Eleven impenetrable particles of unequal masses

Point particles of masses 1, 4, 1, 4, 1, 1, 1, 1, 4, 1 and 4 keep that order in a hard box of length 1. H = −Σ(1/mᵢ)∂ᵢ², and ψ vanishes at every contact, so this is a billiard in an 11-simplex. Bound its ground energy E, in units of π².

Bounds are rounded outwards (lower ones down, upper ones up). Percentages come from the printed bounds.

Equal masses m are free fermions with E = 506/m, and adding mass lowers E, so 253/2 ≤ E ≤ 506.

Let s₀, …, s₁₁ be the gaps. Their product φ is positive, and its local energy Hφ/φ, whose minimum is a lower bound (Barta), is 2/(s₀s₁) + 1/(2s₁s₂) + 2/(s₂s₃) + 1/(2s₃s₄) + 2/(s₄s₅) + 2/(s₅s₆) + 2/(s₆s₇) + 2/(s₇s₈) + 1/(2s₈s₉) + 2/(s₉s₁₀) + 1/(2s₁₀s₁₁). Apply AM–GM with the weights (8, 2, 7, 2, 6, 5, 5, 6, 2, 7, 4)/54. The resulting monomial is least at s = (8, 10, 9, 9, 8, 11, 10, 11, 8, 9, 11, 4)/108, so π²E ≥ 8×54³/(4⁴·5¹⁰·6¹²·7¹⁴·8³⁸·9²⁷·10²⁰·11³³·16⁴)^(1/54), or E ≥ 214.4.

Dropping the kinetic energy of every (k + 1)-th particle turns it into a wall that may stand anywhere. A block between walls costs e/length², and by Hölder the blocks together cost at least (Σ∛e)³. Unequal blocks are triangles and tetrahedra, certified by finite elements. Their e and all cube roots are rounded down.

k | frozen particles | blocks' masses and e | cost
1 | 1, 3, 5, 7, 9, 11 | (4) 1/4; (4) 1/4; (1) 1; (1) 1; (1) 1 | (0.629 + 0.629 + 1 + 1 + 1)³ ≥ 77.19
1 | 2, 4, 6, 8, 10 | (1) 1; (1) 1; (1) 1; (1) 1; (4) 1/4; (4) 1/4 | (1 + 1 + 1 + 1 + 0.629 + 0.629)³ ≥ 145.3
2 | 1, 4, 7, 10 | (4, 1) 2.812; (1, 1) 5; (1, 4) 2.812; (4) 1/4 | (1.411 + 1.709 + 1.411 + 0.629)³ ≥ 137.3
2 | 2, 5, 8, 11 | (1) 1; (1, 4) 2.812; (1, 1) 5; (4, 1) 2.812 | (1 + 1.411 + 1.709 + 1.411)³ ≥ 169.2
2 | 3, 6, 9 | (1, 4) 2.812; (4, 1) 2.812; (1, 1) 5; (1, 4) 2.812 | (1.411 + 1.411 + 1.709 + 1.411)³ ≥ 209.7
3 | 1, 5, 9 | (4, 1, 4) 6.027; (1, 1, 1) 14; (1, 4) 2.812 | (1.819 + 2.410 + 1.411)³ ≥ 179.4
3 | 2, 6, 10 | (1) 1; (1, 4, 1) 10.34; (1, 1, 4) 9.474; (4) 1/4 | (1 + 2.178 + 2.115 + 0.629)³ ≥ 207.6
3 | 3, 7, 11 | (1, 4) 2.812; (4, 1, 1) 9.474; (1, 4, 1) 10.34 | (1.411 + 2.115 + 2.178)³ ≥ 185.5
3 | 4, 8 | (1, 4, 1) 10.34; (1, 1, 1) 14; (4, 1, 4) 6.027 | (2.178 + 2.410 + 1.819)³ ≥ 263.0

Each particle moves in k of its k + 1 rows, so E ≥ 77.19 + 145.3 ≥ 222.4, E ≥ (137.3 + 169.2 + 209.7)/2 ≥ 258.1 and E ≥ (179.4 + 207.6 + 185.5 + 263.0)/3 ≥ 278.5. From above, try Πsᵃ, with a power a for each gap.

gap | adjacent Σ1/m | a | Σ(1/m)/(2a − 1) | mean s
s₀ | 1 | 3/2 | 1/2 | 4/48.5 = 0.082
s₁ | 1 + 1/4 = 5/4 | 3/2 | 5/8 | 4/48.5 = 0.082
s₂ | 1/4 + 1 = 5/4 | 3/2 | 5/8 | 4/48.5 = 0.082
s₃ | 1 + 1/4 = 5/4 | 3/2 | 5/8 | 4/48.5 = 0.082
s₄ | 1/4 + 1 = 5/4 | 3/2 | 5/8 | 4/48.5 = 0.082
s₅ | 1 + 1 = 2 | 7/4 | 4/5 | 4.5/48.5 = 0.093
s₆ | 1 + 1 = 2 | 7/4 | 4/5 | 4.5/48.5 = 0.093
s₇ | 1 + 1 = 2 | 7/4 | 4/5 | 4.5/48.5 = 0.093
s₈ | 1 + 1/4 = 5/4 | 3/2 | 5/8 | 4/48.5 = 0.082
s₉ | 1/4 + 1 = 5/4 | 3/2 | 5/8 | 4/48.5 = 0.082
s₁₀ | 1 + 1/4 = 5/4 | 3/2 | 5/8 | 4/48.5 = 0.082
s₁₁ | 1/4 | 1 | 1/4 | 3/48.5 = 0.062

With Σ(2a + 1) = 48.5 and the fourth column's sum, Dirichlet's integral gives π²E ≤ 47.5×46.5×(301/40)/4. A polynomial factor improves on it:

degree | terms | E ≤ | excess over 278.5 | time
0 | 1 | 421.1 | 51% | 5 ms
1 | 12 | 415.7 | 49% | 6 ms
2 | 78 | 384.7 | 38% | 10 ms
3 | 364 | 374.5 | 34% | 0.3 s

So 278.5 ≤ E ≤ 374.5, where the lower bound is that of k = 3. The last trial state has the mean gaps (0.076, 0.082, 0.082, 0.082, 0.084, 0.098, 0.099, 0.098, 0.084, 0.082, 0.082, 0.051).